Testing the largest local energy for a well between two plateaus

(a) A particle on the line has H = −d²/dx² + V with V = 8 tanh⁴x − (1/4) tanh²x + (1/2) tanh x (ħ²/2m = 1). E₀ is its lowest energy. Put t = tanh x ∈ (−1, 1), so that t′ = 1 − t² and V = 8t⁴ − t²/4 + t/2, which tends to 29/4 on the left and 33/4 on the right. Let φ > 0 have −φ′/φ = W, where W = t/2 + 3. Prove or refute the claim E₀ ≤ sup Hφ/φ.
(b) A particle on the line has H = −d²/dx² + V with V = 8 tanh⁴x − tanh²x + (1/2) tanh x (ħ²/2m = 1). Put t = tanh x ∈ (−1, 1), so that t′ = 1 − t² and V = 8t⁴ − t² + t/2, which tends to 13/2 on the left and 15/2 on the right. The rest is as in (a).
(c) A particle on the line has H = −d²/dx² + V with V = 8 tanh⁴x − 4 tanh²x + (1/2) tanh x (ħ²/2m = 1). Put t = tanh x ∈ (−1, 1), so that t′ = 1 − t² and V = 8t⁴ − 4t² + t/2, which tends to 7/2 on the left and 9/2 on the right. Let φ > 0 have −φ′/φ = W, where W = t + 3. The rest is as in (a).

Bounds are rounded outwards (lower ones down, upper ones up). Gaps and percentages come from the rounded numbers as printed.

(a) The local energy is U = Hφ/φ = V + W′ − W². Here
  W′ = 1/2 − t²/2 and W² = t²/4 + 3t + 9
  U = 8t⁴ − t² − 5t/2 − 17/2
  1 − U = −8t⁴ + t² + 5t/2 + 19/2 = (t + 1)[(1 − t)(8t² + 7) + 5/2] ≥ 0
so sup U ≤ 1. That would bound E₀ if φ were a trial state, but it is not normalizable.

The other half of Barta's inequality, E₀ ≥ inf U, holds for any other W too, and needs no decay. With W = bt³ + at, U = −b²t⁶ + (−2ab − 3b + 8)t⁴ + (−a² − a + 3b − 1/4)t² + t/2 + a, and inf U is largest near a = 1.30 and b = 1.16. For W = t³ + 4t/3,
  W′ = −3t⁴ + 5t²/3 + 4/3 and W² = t⁶ + 8t⁴/3 + 16t²/9
  U = −t⁶ + 7t⁴/3 − 13t²/36 + t/2 + 4/3
  U − 35/32 = −t⁶ + 7t⁴/3 − 13t²/36 + t/2 + 23/96 = (t + 1/2)²[(t − 1/2)²[(t + 1)(1 − t) + 5/6] + 1/2] + 17t²/144 ≥ 0
so E₀ ≥ 35/32 > 1.093. That exceeds 1, so the claim is false.

Upper bound. Take ψ = χ = sech²x, so that ψ′/χ = −2t. Averaging over the normalized χ², (n + 4)⟨tⁿ⁺¹⟩ = n⟨tⁿ⁻¹⟩, so ⟨t⟩ = 0, ⟨t²⟩ = 1/5 and ⟨t⁴⟩ = 3/35. Then
  kinetic = ⟨4t²⟩ = 4/5
  potential = ⟨8t⁴ − t²/4 + t/2⟩ = 24/35 − 1/20 = 89/140
and E₀ ≤ 4/5 + 89/140 = 201/140 < 1.436.

So 1.093 ≤ E₀ ≤ 1.436, a gap of 23% of the zero-point energy (1.52). Numerically (uncertified) E₀ ≈ 1.4044. On the same scale the lower bound misses it by 20%, and the upper by 2.1%.

(b) Here
  W′ = 1/2 − t²/2 and W² = t²/4 + 3t + 9
  U = 8t⁴ − 7t²/4 − 5t/2 − 17/2
  1/4 − U = −8t⁴ + 7t²/4 + 5t/2 + 35/4 = (t + 1)[(1 − t)(8t² + 25/4) + 5/2] ≥ 0
so sup U ≤ 1/4 = 0.25. That would bound E₀ if φ were a trial state, but it is not normalizable.

With W = at, U = 8t⁴ − (a² + a + 1)t² + t/2 + a, and inf U is largest near a = 1.30. For W = t,
  W′ = 1 − t² and W² = t²
  U = 8t⁴ − 3t² + t/2 + 1
  U − 7/16 = 8t⁴ − 3t² + t/2 + 9/16 = 8(t² − 1/4)² + (t + 1/4)² ≥ 0
so E₀ ≥ 7/16 > 0.437. That exceeds 1/4, so the claim is false.

Upper bound. Take ψ = χ = e^(−x/4) sech²x, so that ψ′/χ = −2t − 1/4. Averaging over the normalized χ², (n + 4)⟨tⁿ⁺¹⟩ = n⟨tⁿ⁻¹⟩ − (1/2)⟨tⁿ⟩, so ⟨t⟩ = −1/8, ⟨t²⟩ = 17/80 and ⟨t⁴⟩ = 61/640. Then
  kinetic = ⟨4t² + t + 1/16⟩ = 17/20 − 1/8 + 1/16 = 63/80
  potential = ⟨8t⁴ − t² + t/2⟩ = 61/80 − 17/80 − 1/16 = 39/80
and E₀ ≤ 63/80 + 39/80 = 51/40 = 1.275.

So 0.437 ≤ E₀ ≤ 1.275, a gap of 59% of the zero-point energy (1.42). Numerically (uncertified) E₀ ≈ 1.2424. On the same scale the lower bound misses it by 57%, and the upper by 2.3%.

(c) Here
  W′ = 1 − t² and W² = t² + 6t + 9
  U = 8t⁴ − 6t² − 11t/2 − 8
  −1/2 − U = −8t⁴ + 6t² + 11t/2 + 15/2 = (t + 1)[(1 − t)(8t² + 2) + 11/2] ≥ 0
so sup U ≤ −1/2 = −0.5. That would bound E₀ if φ were a trial state, but it is not normalizable.

With W = at³, U = −a²t⁶ + (8 − 3a)t⁴ + (3a − 4)t² + t/2, and inf U is largest near a = 1.88. For W = 3t³/2,
  W′ = 9t²/2 − 9t⁴/2 and W² = 9t⁶/4
  U = −9t⁶/4 + 7t⁴/2 + t²/2 + t/2
  U + 1/8 = −9t⁶/4 + 7t⁴/2 + t²/2 + t/2 + 1/8 = (1/2)(t + 1/2)² + (9/4)t⁴(t + 1)(1 − t) + 5t⁴/4 ≥ 0
so E₀ ≥ −1/8 > −0.13. That exceeds −1/2, so the claim is false.

Upper bound. Take ψ = χ = e^(−x/4) (sech x)^(3/2), so that ψ′/χ = −3t/2 − 1/4. Averaging over the normalized χ², (n + 3)⟨tⁿ⁺¹⟩ = n⟨tⁿ⁻¹⟩ − (1/2)⟨tⁿ⟩, so ⟨t⟩ = −1/6, ⟨t²⟩ = 13/48 and ⟨t⁴⟩ = 55/384. Then
  kinetic = ⟨9t²/4 + 3t/4 + 1/16⟩ = 39/64 − 1/8 + 1/16 = 35/64
  potential = ⟨8t⁴ − 4t² + t/2⟩ = 55/48 − 13/12 − 1/12 = −1/48
and E₀ ≤ 35/64 − 1/48 = 101/192 < 0.53.

So −0.13 ≤ E₀ ≤ 0.53, a gap of 53% of the zero-point energy (1.24). Numerically (uncertified) E₀ ≈ 0.480. On the same scale the lower bound misses it by 49%, and the upper by 4.0%.